Rydberg blockade on a 9-site patch of the Lieb lattice, at detuning Δ = 1

9 atoms sit on a square grid of spacing 1 (dots are empty):
  .  .  1  .  .
  .  .  2  .  .
  3  4  5  6  7
  .  .  8  .  .
  .  .  9  .  .
A radius of 1.6 blockades 12 pairs: 1–2, 2–4, 2–5, 2–6, 3–4, 4–5, 4–8, 5–6, 5–8, 6–7, 6–8, 8–9. No such pair may be doubly excited. In units of half the Rabi frequency, H = −Σ σˣᵢ − Δk on the allowed configurations, where k counts excited atoms and Δ = 1. Bound the lowest energy E₀.

Bounds, including those on Hψ/ψ, ⟨k⟩ and the cliques' levels, are rounded outwards (lower ones down, upper ones up). Widths come from the printed bounds.

Keeping the blockade only inside the cliques {1}, {2,5,6}, {3,4}, {7}, {8,9} enlarges the space, which can only lower the energy. Each clique is then a superatom whose drive grows as √size, with lowest level −(1 + √(1 + 4×3))/2 > −2.303, −(1 + √(1 + 4×2))/2 = −2 and −(1 + √(1 + 4×1))/2 > −1.619, so E₀ ≥ −2.303 − 2×2 − 2×1.619 = −9.541.

Off-diagonal elements are ≤ 0, so E₀ ≥ min Hψ/ψ for any ψ > 0 (Barta). The N(k) configurations with k excitations leave at most F(k) atoms free to be excited. Take ψ = 1.07ᵏ. Then Hψ/ψ (last column) is lowest for an excited set that leaves the most free:
k | N | such a set | its free atoms | F | −k/1.07 − k − 1.07F ≥
0 | 1 | {} | {1…9} | 9 | −9.63
1 | 9 | {1} | {3…9} | 7 | −9.43
2 | 24 | {1,3} | {5…9} | 5 | −9.22
3 | 26 | {1,3,7} | {5,8,9} | 3 | −9.02
4 | 11 | {1,3,5,7} | {9} | 1 | −8.81
5 | 1 | {1,3,5,7,9} | {} | 0 | −9.68
So this ψ gives E₀ ≥ −9.68. From above, ψ = 1.2ᵏ weights the rows by N×1.44ᵏ ≈ 1, 13.0, 49.8, 77.6, 47.3, 6.19. The unrounded weights give ⟨k⟩ ≥ 2.902, so E₀ ≤ −(1 + 2/1.2)⟨k⟩ ≤ −7.73.

Now let ψ be any function of k. Barta gives E₀ ≥ −9.07 if every ratio r(k) = ψ(k+1)/ψ(k) has F(k)r(k) ≤ 9.07 − k − k/r(k−1). Rounding each down:
  r(0) = 9.07/9 → 1.0077
  r(1) = (9.07 − 1 − 1/1.0077)/7 → 1.011
  r(2) = (9.07 − 2 − 2/1.011)/5 → 1.0183
  r(3) = (9.07 − 3 − 3/1.0183)/3 → 1.0413
  r(4) = (9.07 − 4 − 4/1.0413)/1 → 1.2286
and finally 9.07 − 5 − 5/1.2286 ≈ 0.00033 ≥ 0. This is a tridiagonal eigenproblem with squared off-diagonals (k+1)F(k) = 9, 14, 15, 12, 5. Rayleigh's upper bound replaces F(k) by its mean (k+1)N(k+1)/N(k), giving 9, 2²×24/9 ≈ 10.7, 3²×26/24 ≈ 9.75, 4²×11/26 ≈ 6.77, 5²×1/11 ≈ 2.27.

Or each excited atom brings its own factor:
atoms | neighbours | factor | true occupation ≈
1, 3, 7, 9 | 1: {2} | 1.32 | 0.67
2, 4, 6, 8 | 2: {1,4,5,6} | 0.6 | 0.03
5 | 5: {2,4,6,8} | 1.18 | 0.54
Of the 72 configurations, none is worse than the first of these three:
  {1,3,5,7,9} excited, none free: −5 − 4/1.32 − 1/1.18 ≥ −8.878
  none excited, all free: −4×1.32 − 4×0.6 − 1.18 ≥ −8.860
  {2,3,7,8} excited, none free: −4 − 2/0.6 − 2/1.32 ≥ −8.849
So E₀ ≥ −8.878, against −9.68 with one factor.

Barta's and Rayleigh's bounds, each optimized separately, with parameters counted after symmetry and widths relative to the 3.2742 that driving provably gains below −5:
  ψ(k), from the two tridiagonal eigenvalues (5 parameters): [−9.0699, −7.7854], 39%
  a factor per excited atom (3 parameters): [−8.8654, −8.2620], 18%
  × a function of k (7 parameters): [−8.4698, −8.2657], 6.2%
  × a factor per free atom (9 parameters): [−8.3224, −8.2734], 1.5%
  × pair factors at distance 2 in the blockade graph (11 parameters): [−8.3069, −8.2736], 1.0%
  eigenvector (all 72 configurations): [−8.2743, −8.2742]

Elsewhere ψ(k) gives [−2.03, −1.89] at Δ = −4, [−6.38, −5.35] at Δ = 0, [−12.60, −11.39] at Δ = 2 and [−100.26, −100.11] at Δ = 20. For large Δ the ends approach −5Δ − 5/Δ and −5Δ − 2.27/Δ.